Which operators carry a lower bound: one C–O σ bond and two lone pairs of ethynol with its C2–O bond stretched to 1.55 Å

Ethynol (C₂H₂O, SMILES C#CO, with its heavy atoms numbered from the left), with its C2–O bond stretched from 1.30 to 1.55 Å. We keep 6 electrons in 4 atom-centred combinations of RHF/6-31G orbitals, and freeze the other 16. They are 1 = sp(O), 2 = p(O), 3 = sp(C2→O), 4 = sp(O→C2).

Let a_p and b_p remove an up and a down electron from orbital p, and E_pq = a_p†a_q + b_p†b_q. Then H = Σ h_pq E_pq + ½ Σ (pq|rs) (E_pq E_rs − δ_qr E_ps) is defined by these rounded integrals, with h_pq = h_qp and (pq|rs) = (qp|rs) = (rs|pq). Any others are set to zero. That can drop small repulsion integrals, apart from their mean field, which we add to h. With that and the rounding, this H is only a model of the active space. Energies are in millihartree.
h11 = −4136, h22 = −3766, h33 = −2573, h44 = −4124, h13 = −149, h14 = −274, h34 = −266
(11|11) = 897, (11|22) = 718, (11|33) = 371, (11|44) = 743, (22|22) = 762, (22|33) = 397, (22|44) = 751, (33|33) = 785, (33|44) = 484, (44|44) = 962
(12|12) = 102, (13|13) = 7, (14|14) = 84, (23|23) = 6, (24|24) = 59, (34|34) = 12
(11|13) = 25, (11|14) = 2, (11|34) = −32, (22|13) = 13, (22|14) = 26, (22|34) = −22, (33|13) = −31, (33|14) = 49, (33|34) = 16, (44|13) = 6, (44|14) = 73, (44|34) = −20
(12|23) = 7, (12|24) = 34, (13|14) = −10, (13|34) = −2, (14|34) = 7, (23|24) = 3

E₀ is the lowest energy of this finite-basis H for N↑ = 3 up and N↓ = 3 down electrons. Write u_p = a_p†a_p and d_p = b_p†b_p for the occupations. ⟨H⟩ is linear in the moments, the expectation values of normal-ordered products, which make up the reduced density matrices (RDMs). As H is real, we can take the state to be real, so that a product and its adjoint have the same moment. We also average every state over exchanging up and down, so that ⟨d1⟩ = ⟨u1⟩ and so on. Minimizing ⟨H⟩ over all values of the moments that meet a chosen set of necessary conditions is a semidefinite program, and gives a lower bound (the variational 2-RDM method, or bootstrap).

The N-representability conditions that we impose are:
- Sum rules: ⟨(N↑ − 3)X⟩ = ⟨(N↓ − 3)X⟩ = 0, where X is 1, a_p†a_q or b_p†b_q.
- Box bounds: a product of occupations has a moment between 0 and 1, and any other moment is within ±0.5.
- ⟨A†A⟩ ≥ 0 for each single operator A that is a product of one or two creators or annihilators.
- The square O†O has ⟨O†O⟩ ≥ 0 for every real combination O of the operators in a chosen basis, so that their moment matrix ⟨A†B⟩ is positive semidefinite. It has a block for each way of changing N↑ and N↓, up to exchanging them: a†a (with b†b and 1), a†b, aa, ba, a†a†, a†b†, a and a†. Complete blocks give the P (pair), Q (hole pair) and G (particle–hole) conditions. With only two holes, Q alone would already be exact.

This H is small enough to diagonalize, so we do that first. To make a trial state, we take the main kets of the exact lowest state, and optimize and round their amplitudes. This trial state, which we don't normalize, gives an upper bound. In its kets, pq creates the singlet pair a_p†b_q† + a_q†b_p†, and pp creates a_p†b_p†.
ψ = 200|11 22 34⟩ + 185|11 22 44⟩ + 124|11 22 33⟩ − 10|22 33 44⟩ − 6|11 33 44⟩ − 6|13 22 44⟩ − 6|14 22 33⟩
Its energy is U ≈ −13895.482, and its correlation energy, counted from the determinant of its most occupied natural orbitals, is 28. The orbitals hold 2.00, 2.00, 0.86 and 1.15 electrons, each rounded separately. By the gap we mean U minus the lower bound, and by a gain or loss a rise or fall of the lower bound. We also use E₀ to judge our progress and decide when to stop.

We start with all 101 operators in the basis. The bound is then −13895.497, and the gap is 0.015. Adding the T1 and T2 conditions as well, ⟨O†O + OO†⟩ ≥ 0 for every cubic O, would leave 0.015. The question is which of our operators the bound needs, if we let the gap grow to a limit of about 12. Choices are made before rounding, and ties or very near ties are broken arbitrarily. Gains, losses and computed bounds follow from the rounded gaps, so a very small gain or loss shows as zero. Moments, matrix entries, weights and other diagnostics are each rounded from unrounded values, so they can disagree in the last digits, or show as zero when small. Numbers are computed in floating point unless they are called proved. Proved bounds are rounded outwards, and the windows between them come from the printed numbers, as do percentages. By the minimizer we mean the optimal moments, taken near their analytic centre if they aren't unique.

Leaving aside the smallest blocks:
block | operators | gap without it | gap with no other block
a†a | 33 | 0.015 | 5.61
a†b | 16 | 0.015 | 143.1
aa | 6 | 0.015 | 1564
ba | 16 | 0.015 | 1227
a†a† | 6 | 0.015 | 1622
a†b† | 16 | 2.392 | 132.1

The dual solution is a certificate: it writes ⟨H⟩ as the bound plus nonnegative terms, such as weighted squares. A term's slack is its value in ψ, so the slacks add up to the gap and show where the bound, or ψ, falls short. In a tight certificate, an operator's square can therefore have a large weight only if the operator nearly annihilates ψ. A certificate's split into squares isn't unique, so squares that we quote in different places can come from different splits.

These are some of the certificate's main squares:
weight | operator | slack
653 | a4†b4† + 0.34 a3†b4† + 0.34 a4†b3† + 0.12 a1†b4† + … | 0.001
552 | a3†b3† + 0.46 a3†b4† + 0.46 a4†b3† + 0.05 a1†b3† + … | 0
178 | a4†b3 + 0.44 a3†b3 − 0.23 a4†b4 − 0.08 a4†b1 + … | 0.001
110 | a3†b4† − a4†b3† | 0
80 | a4†b4 + 0.76 a3†b4 + 0.3 a3†b3 − 0.15 a3†b1 + … | 0.001
69 | d4 − 0.61 u3 + 0.58 b3†b4 − 0.36 b4†b3 + … | 0.0004
63 | a4†a3 − 0.55 b4†b3 + 0.54 u3 − 0.49 u4 + … | 0.0005
52 | d3 − 0.83 u4 + 0.77 b4†b3 − 0.33 a3†a4 + … | 0.001
25 | a3†a4 − 0.63 b3†b4 − 0.59 u3 + 0.59 u4 + … | 0.0002
The operator a4†b4† + 0.9 a3†b4† puts an electron into the bonding combination of sp(O→C2) and sp(C2→O), φ4 + 0.9φ3 (where φ_p is orbital p), which already holds 0.98 up electrons. So its square averages to only 0.024 in ψ, against 0.12 for a4†b4† alone.
The operator a3†b3† + 1.2 a4†b3† puts an electron into the bonding combination of sp(C2→O) and sp(O→C2), φ3 + 1.2φ4, which already holds 0.98 up electrons. So its square averages to only 0.023 in ψ, against 0.26 for a3†b3† alone.
The operator a4†b3 + 0.9 a3†b3 puts an electron into the bonding combination of sp(O→C2) and sp(C2→O), φ4 + 0.9φ3, which already holds 0.98 up electrons. So its square averages to only 0.025 in ψ, against 0.12 for a4†b3 alone.

We first remove the whole of blocks a†b, aa, ba, a†a†, a and a†, which leaves a gap of 0.015. We then try removing each operator in turn, and drop the constant, u2, a3†a1, a3†a2, u3, a4†a1, a4†a2, d2, a1†b2†, a1†b3†, a1†b4†, a2†b1†, a2†b3†, a2†b4†, a3†b1†, a3†b2† and a4†b2†, which add little. That leaves a gap of 0.044. From here we remove one operator at a time. Removing an operator is like adding an infinite ε to its diagonal entry in the moment matrix. As ε grows, the bound falls at the rate Z, the operator's diagonal entry in the certificate's Gram matrix. But Z shrinks as other operators take over, at first over the range r = −Z/(dZ/dε). So Zr is a rough guide to the loss. It is usually too low, and far too low if the others can't take over fully. One extra solve gives Z and r for every operator, from the interior-point solver's Hessian on the central path at a barrier weight of gap/200. The first time, we try every removal by solving again. After that we try the four with the least Zr, five at random, and those that lost least when last tried. We take the one that loses least, and the tables show it with a random sample of the others that we tried.

Next we remove a1†a2, which leaves a gap of 0.063.

With 31 operators left, the gap is 0.063. We try 13 removals, and show 5.
operator | Z | r | Zr | loss
b2†b1 | 51 | 0.0018 | 0.092 | 101.9
b3†b2 | 4.5 | 0.0091 | 0.041 | 0.065
d3 | 329 | 0.0010 | 0.33 | 155.1
b4†b2 | 5.1 | 0.0068 | 0.035 | 0.057
a3†b3† | 166 | 0.0014 | 0.23 | 5.98
We remove b4†b2, which moves an electron from p(O) to sp(O→C2). That makes d1 matter more: its loss rises from 0.069 to 0.108.
The new minimizer has ⟨a2†b2†b4a3⟩ = 0.0125 (0.0092 in ψ; coefficient 12 in ⟨H⟩, counting every term with this moment) and ⟨a2†b3†b2a3⟩ = −0.00026 (0.00000 in ψ; coefficient 12 in ⟨H⟩). For A = a2†a3, B = b2†b3, C = b4†b2 and D = b3†b2,
⟨A†A⟩ = ⟨u3⟩ − ⟨u2u3⟩ = 0.000528
⟨A†B⟩ = ⟨a2†b3†b2a3⟩ = −0.000263, ⟨B†B⟩ = ⟨u3⟩ − ⟨u2u3⟩ = 0.00053
⟨A†C⟩ = ⟨a2†b2†b4a3⟩ = 0.01252, ⟨B†C⟩ = 0, ⟨C†C⟩ = ⟨u2⟩ − ⟨u2u4⟩ = 0.4270
⟨A†D⟩ = ⟨a2†b2†b3a3⟩ = −0.01158, ⟨B†D⟩ = 0, ⟨C†D⟩ = −⟨u2a3†a4⟩ = −0.4756, ⟨D†D⟩ = ⟨u2⟩ − ⟨u2u3⟩ = 0.571
So O = A + 0.4B − 0.1C − 0.06D has ⟨O†O⟩ = −0.000094, against 0.00012 in ψ.

With 30 operators left, the gap is 0.120. We try 13 removals, and show 6.
operator | Z | r | Zr | loss
a2†a3 | 35 | 0.00030 | 0.011 | 6.38
a4†a3 | 98 | 0.00028 | 0.027 | 0.102
b1†b3 | 157 | 0.00025 | 0.039 | 7.13
b2†b1 | 72 | 0.0012 | 0.086 | 102.0
b3†b2 | 0.093 | 0.15 | 0.014 | 0.028
a4†b3† | 122 | 0.00018 | 0.022 | 0.135
We remove b3†b2, which moves an electron from p(O) to sp(C2→O).
The new minimizer has ⟨a2†b3†b2a3⟩ = −0.0005 (0.0000 in ψ; coefficient 12 in ⟨H⟩) and ⟨a2†b2†b3a3⟩ = −0.012 (−0.009 in ψ; coefficient 12 in ⟨H⟩). For A = a2†a3, B = a2†a4, C = b2†b3 and D = b3†b2,
⟨A†A⟩ = ⟨u3⟩ − ⟨u2u3⟩ = 0.00058
⟨A†B⟩ = ⟨a3†a4⟩ − ⟨u2a3†a4⟩ = −0.00001, ⟨B†B⟩ = ⟨u4⟩ − ⟨u2u4⟩ = 0.00058
⟨A†C⟩ = ⟨a2†b3†b2a3⟩ = −0.00052, ⟨B†C⟩ = ⟨a2†b3†b2a4⟩ = 0.00009, ⟨C†C⟩ = ⟨u3⟩ − ⟨u2u3⟩ = 0.00058
⟨A†D⟩ = ⟨a2†b2†b3a3⟩ = −0.0123, ⟨B†D⟩ = ⟨a2†b2†b4a3⟩ = 0.0133, ⟨C†D⟩ = 0, ⟨D†D⟩ = ⟨u2⟩ − ⟨u2u3⟩ = 0.57
So O = A − 0.7B + 0.7C + 0.04D has ⟨O†O⟩ = −0.00047, against 0.00026 in ψ.

With 29 operators left, the gap is 0.148. We try 11 removals, and show 6.
operator | Z | r | Zr | loss
a1†a3 | 99 | 0.00014 | 0.014 | 94.0
a1†a4 | 325 | 0.000066 | 0.021 | 129.6
a2†a3 | 14 | 0.0014 | 0.020 | 19.99
a1†b1† | 917 | 0.00041 | 0.38 | 2.600
a3†b4† | 132 | 0.00019 | 0.025 | 0.080
a4†b3† | 120 | 0.00019 | 0.023 | 0.131
We remove a3†b4†, which puts a pair into sp(C2→O) and sp(O→C2). That makes u4 matter more: its loss rises from 8.89 to 23.87.
The new minimizer has ⟨a1†b4†b3a4⟩ = −0.0102 (−0.0092 in ψ; coefficient 28 in ⟨H⟩). For A = a4†b1†, B = a3†b3† and C = a3†b4†,
⟨A†A⟩ = 1 − ⟨u1⟩ − ⟨u4⟩ + ⟨u1d4⟩ = 0.00032
⟨A†B⟩ = ⟨a1†b4†b3a3⟩ = 0.00911, ⟨B†B⟩ = 1 − 2⟨u3⟩ + ⟨u3d3⟩ = 0.2626
⟨A†C⟩ = ⟨a1†b4†b3a4⟩ = −0.01021, ⟨B†C⟩ = −⟨a3†a4⟩ + ⟨d3a3†a4⟩ = −0.28418, ⟨C†C⟩ = 1 − ⟨u3⟩ − ⟨u4⟩ + ⟨u3d4⟩ = 0.3076
So O = A + 0.7B + 0.68C has ⟨O†O⟩ = −0.00044, against 0.000002 in ψ.

With 28 operators left, the gap is 0.228. We try 17 removals, and show 7.
operator | Z | r | Zr | loss
a2†a3 | 15 | 0.0020 | 0.030 | 19.98
u4 | 957 | 0.0010 | 1.0 | 23.87
d1 | 403 | 0.00036 | 0.15 | 0.472
b2†b3 | 9.5 | 0.0012 | 0.011 | 6.01
b3†b1 | 21 | 0.013 | 0.27 | 0.590
b3†b4 | 41 | 0.00081 | 0.033 | 0.198
a4†b1† | 727 | 0.00049 | 0.36 | 0.378
We remove b3†b4, which moves an electron from sp(O→C2) to sp(C2→O). That makes b4†b3 matter more: its loss rises from 3.37 to 21.64.
The new minimizer has ⟨u3u4⟩ = 0.0026 (0.0016 in ψ) and ⟨u4d4⟩ = 0.2662 (0.2651 in ψ). For A = a3†a4, B = b3†b4, C = u4 and D = d4,
⟨A†A⟩ = ⟨u4⟩ − ⟨u3u4⟩ = 0.5712
⟨A†B⟩ = ⟨a3†b4†b3a4⟩ = 0.30791, ⟨B†B⟩ = ⟨u4⟩ − ⟨u3u4⟩ = 0.5712
⟨A†C⟩ = 0, ⟨B†C⟩ = ⟨d4a3†a4⟩ = 0.28522, ⟨C†C⟩ = ⟨u4⟩ = 0.5738
⟨A†D⟩ = ⟨d4a3†a4⟩ = 0.28522, ⟨B†D⟩ = 0, ⟨C†D⟩ = ⟨u4d4⟩ = 0.26620, ⟨D†D⟩ = ⟨u4⟩ = 0.5738
So O = A − B + 0.9C − 0.9D has ⟨O†O⟩ = −0.0019, against 0.0024 in ψ.

With 27 operators left, the gap is 0.426. We try 13 removals, and show 9.
operator | Z | r | Zr | loss
u1 | 192 | 0.00075 | 0.14 | 0.425
a1†a4 | 580 | 0.0011 | 0.64 | 130.0
a2†a3 | 17 | 0.0019 | 0.032 | 19.99
a3†a4 | 217 | 0.026 | 5.6 | 15.37
a4†a3 | 177 | 0.0052 | 0.92 | 19.97
d1 | 331 | 0.0010 | 0.33 | 0.659
b1†b3 | 53 | 0.00051 | 0.027 | 7.13
b2†b4 | 61 | 0.0019 | 0.12 | 59.0
a4†b1† | 639 | 0.00062 | 0.40 | 0.563
We remove u1, which counts the up electrons in sp(O). That makes a4†b3† matter more: its loss rises from 16.14 to 23.22.
The new minimizer has ⟨d1a1†a3⟩ = −0.0030 (0.001 in ψ; coefficient 100 in ⟨H⟩), ⟨u1⟩ = 0.9981, ⟨u3⟩ = 0.4295, ⟨u1u3⟩ = 0.4276, ⟨u1d1⟩ = 0.9971, ⟨a1†a3⟩ = −0.0007 and ⟨a1†b3†b1a3⟩ = 0.0003. For O = u1 − d1 − 0.9 a1†a3 + 0.9 b1†b3,
⟨O†O⟩ = 2⟨u1⟩ + 1.62[⟨u3⟩ − ⟨u1u3⟩] − 2⟨u1d1⟩ − 3.6⟨a1†a3⟩ + 3.6⟨d1a1†a3⟩ − 1.62⟨a1†b3†b1a3⟩ = 1.9962 + 0.0031 − 1.9942 + 0.0025 − 0.0108 − 0.0005 = −0.0037, against 0.0011 in ψ.

With 26 operators left, the gap is 0.851. We try 13 removals, and show 5.
operator | Z | r | Zr | loss
a2†a3 | 17 | 0.0020 | 0.034 | 19.97
a2†a4 | 67 | 0.00052 | 0.035 | 58.9
b1†b3 | 23 | 0.0013 | 0.030 | 7.07
b1†b4 | 64 | 0.0010 | 0.064 | 84.2
d4 | 34 | 0.0038 | 0.13 | 0.357
We remove d4, which counts the down electrons in sp(O→C2). That makes b4†b3 matter more: its loss rises from 21.69 to 57.9.
The new minimizer has ⟨d1a1†a3⟩ = −0.003 (0.001 in ψ; coefficient 100 in ⟨H⟩) and ⟨d3a1†a3⟩ = 0.0119 (0.0097 in ψ; coefficient −124 in ⟨H⟩). For A = a1†a3, B = d3, C = d1 and D = d4,
⟨A†A⟩ = ⟨u3⟩ − ⟨u1u3⟩ = 0.00201
⟨A†B⟩ = ⟨d3a1†a3⟩ = 0.01190, ⟨B†B⟩ = ⟨u3⟩ = 0.4296
⟨A†C⟩ = ⟨d1a1†a3⟩ = −0.00346, ⟨B†C⟩ = ⟨u1u3⟩ = 0.4276, ⟨C†C⟩ = ⟨u1⟩ = 0.9980
⟨A†D⟩ = ⟨d4a1†a3⟩ = −0.01068, ⟨B†D⟩ = ⟨u3u4⟩ = 0.0030, ⟨C†D⟩ = ⟨u1u4⟩ = 0.5715, ⟨D†D⟩ = ⟨u4⟩ = 0.5735
So O = A − 0.46B + 0.44C − 0.41D has ⟨O†O⟩ = −0.00086, against 0.0014 in ψ.

With 25 operators left, the gap is 1.208. We try 12 removals, and show 7.
operator | Z | r | Zr | loss
a2†a3 | 16 | 0.0031 | 0.050 | 19.97
b1†b2 | 30 | 0.0019 | 0.057 | 14.03
b4†b1 | 15 | 0.013 | 0.20 | 0.331
b4†b3 | 276 | 0.011 | 3.0 | 57.9
a1†b1† | 799 | 0.031 | 25 | 4.71
a3†b3† | 148 | 0.081 | 12 | 37.8
a4†b4† | 226 | 0.022 | 5.0 | 90.8
We remove b4†b1, which moves an electron from sp(O) to sp(O→C2). That makes b4†b3 matter more: its loss rises from 57.9 to 84.3.

With 24 operators left, the gap is 1.539. We try 11 removals, and show 5.
operator | Z | r | Zr | loss
a1†a4 | 303 | 0.0028 | 0.85 | 130.4
b1†b2 | 25 | 0.0030 | 0.075 | 14.04
b2†b4 | 72 | 0.00091 | 0.066 | 58.9
b3†b1 | 1.5 | 0.40 | 0.60 | 1.126
a4†b4† | 263 | 0.081 | 21 | 178.3
We remove b3†b1, which moves an electron from sp(O) to sp(C2→O).
The new minimizer has ⟨u1u3⟩ = 0.4289 (0.4269 in ψ) and ⟨a1†b1†b4a3⟩ = 0.026 (0.015 in ψ; coefficient −40 in ⟨H⟩). For A = a1†a3, B = a1†a4, C = b3†b1 and D = b4†b3,
⟨A†A⟩ = ⟨u3⟩ − ⟨u1u3⟩ = 0.00306
⟨A†B⟩ = ⟨a3†a4⟩ − ⟨u1a3†a4⟩ = 0.00038, ⟨B†B⟩ = ⟨u4⟩ − ⟨u1u4⟩ = 0.0031
⟨A†C⟩ = ⟨a1†b1†b3a3⟩ = −0.0235, ⟨B†C⟩ = ⟨a1†b1†b4a3⟩ = 0.0260, ⟨C†C⟩ = ⟨u1⟩ − ⟨u1u3⟩ = 0.568
⟨A†D⟩ = ⟨a1†b3†b4a3⟩ = −0.0207, ⟨B†D⟩ = ⟨a1†b3†b4a4⟩ = 0.0128, ⟨C†D⟩ = 0, ⟨D†D⟩ = ⟨u3⟩ − ⟨u3u4⟩ = 0.43
So O = A − 0.9B + 0.1C + 0.08D has ⟨O†O⟩ = −0.0012, against 0.0029 in ψ.

With 23 operators left, the gap is 2.665. We try 9 removals, and show 5.
operator | Z | r | Zr | loss
a3†a4 | 170 | 0.082 | 14 | 55.1
b1†b3 | 187 | 0.0051 | 1.0 | 65.4
b2†b3 | 12 | 0.0030 | 0.036 | 6.00
b2†b4 | 67 | 0.0022 | 0.15 | 58.9
a4†b4† | 280 | 0.14 | 39 | 182.3
We remove b2†b3, which moves an electron from sp(C2→O) to p(O).
The new minimizer has ⟨a2†b3†b2a3⟩ = −0.5 (0.00 in ψ; coefficient 12 in ⟨H⟩), ⟨u3⟩ = 0.43 and ⟨u2u3⟩ = 0.43. For O = a2†a3 + b2†b3,
⟨O†O⟩ = 2[⟨u3⟩ − ⟨u2u3⟩] + 2⟨a2†b3†b2a3⟩ = 0.00 − 1.00 = −1.00, against less than 0.01 in ψ.

Every removal that we try now would take the gap past our limit, so we stop. A check of all the removals shows that the cheapest, of b1†b2, would raise it to 22.73. We end with these 22 operators, for which the bound is −13904.15 and the gap is 8.67:
Block a†a: a1†a3, a1†a4, a2†a1, a2†a3, a2†a4, a3†a4, a4†a3, u4, d1, b1†b2, b1†b3, b1†b4, b2†b1, b2†b4, d3, b4†b3
Block a†b†: a1†b1†, a2†b2†, a3†b3†, a4†b1†, a4†b3†, a4†b4†

Losses don't add. Two operators that can stand in for each other lose more together than the sum, and two that need each other lose less. We try a random 40 of the 190 pairs that share an orbital or a block. These are the three that lose most relative to the sum, the two that lose least, and one more at random:
A | B | without A | without B | without both
a2†a3 | b1†b3 | 34.0 | 62.6 | 153.1
a2†a4 | d1 | 58.9 | 60.8 | 106.8
a4†a3 | b1†b4 | 21.13 | 105.5 | 136.9
b1†b2 | a4†b1† | 14.06 | 33.2 | 112.8
b1†b4 | a1†b1† | 105.5 | 109.2 | 293
b2†b1 | a4†b1† | 115.9 | 33.2 | 134.3

For comparison, a greedy search upwards from an empty basis picks these, with the gap after each: a1†a2, a4†a2 and b1†b2 → 1374; b2†b1 → 1217; a3†a2 → 1081; b2†b4 → 994; a1†a4, b1†b4 and b3†b4 → 802; u1 → 701; a4†a1 → 610; b1†b3 → 546; u3 → 468; d4 → 389; b4†b3 → 248.2; d3 → 169.5; a2†a4 → 105.0; a4†a3 → 64.9; a3†a1 → 36.7; b2†b3 → 23.01; a1†a3 → 14.49; a2†a3 → 8.13.

For a proof in whole numbers, we take the conditions that we chose, and leave out operators or split blocks wherever that loses little. We then search for whole numbers near their sum-of-squares certificate for 2⟨H⟩, by lattice reduction and simulated annealing. Each Gram matrix Z below is given by its lower triangle. It is positive semidefinite, since in Gaussian elimination every pivot is positive, and so Σ Z_AB ⟨A†B⟩ ≥ 0.

u4: 997
d3: −822 851
b1†b4: −67 359 783
b4†b3: −693 768 418 710
a1†a4: 98 92 168 101 378
b1†b3: −434 346 81 282 0 376
a3†a4: 577 −462 28 −384 73 −204 351
a1†a3: 69 −176 −40 −156 −222 14 64 335
d1: −92 −70 −305 −104 −156 −10 −85 48 157
a4†a3: −152 55 −73 24 −60 148 −71 69 45 87
Pivots: 997, 173, 246, 2.3, 54, 74, 0.52, 12, 0.05, 0.06

b2†b1: 294
a2†a1: 204 251
a2†a4: 44 108 162
b2†b4: 120 92 118 155
b1†b2: −60 −97 0 16 75
a2†a3: 28 −24 −25 12 28 31
Pivots: 294, 109, 101, 18, 12, 0.32

a1†b1†: 1555
a4†b1†: 60 1536
a2†b2†: 301 136 1176
a4†b3†: −40 406 12 964
a4†b4†: 168 255 118 701 548
a3†b3†: 14 196 12 559 408 330
Pivots: 1555, 1534, 1108, 855, 6.3, 0.01

Single squares, with |O|² = O†O: 728|a1†a2†|² + 1280|a2†b4†|² + 2280|a1†b2†|²
Sum rules: (N↑ − 3)(−5792 + 1534 u1 + 392 a1†a4 + 822 u2 + 773 u3 − 250 a3†a4 + 2263 u4 + 244 d1 + 104 b1†b3 + 208 b1†b4 + 348 d2 + 1240 d3 − 176 b3†b4 + 1376 d4)
Subtract the averages of all these from 2⟨H⟩. For example, these coefficients of 2⟨H⟩ split as follows:
⟨a1†a4⟩: −2192 = −154 (a†a) − 630 (a†b†) − 1408 (sum rules)
⟨a3†a4⟩: −2128 = −636 (a†a) − 2520 (a†b†) + 1028 (sum rules)
⟨u1a3†a4⟩: −176 = 74 (a†a) − 250 (sum rules)
⟨d1a3†a4⟩: −256 = −80 (a†a) − 176 (sum rules)
⟨u2a3†a4⟩: −200 = 50 (a†a) − 250 (sum rules)
⟨d2a3†a4⟩: −176 = −176 (sum rules)
⟨d3a3†a4⟩: 128 = −814 (a†a) + 1118 (a†b†) − 176 (sum rules)
⟨a3†b4†b3a4⟩: 48 = 48 (a†a)
⟨d4a3†a4⟩: −160 = −1386 (a†a) + 1402 (a†b†) − 176 (sum rules)
The remainder is −27773 − 19⟨u2⟩ − 5⟨u1d1⟩ + 24⟨a2†b3†b2a3⟩, which by the box bounds is at least −27809.
So E₀ ≥ −27809/2. The computed bound was −13904.15, so this shorter proof gives up 0.35.

With the trial state, we have proved −13904.50 ≤ E₀ ≤ −13895.48, a window of 9.02, or 32% of ψ's correlation energy. Our earlier diagonalization gave E₀ ≈ −13895.50, so the lower bound is off by 9.00 and the upper by 0.02.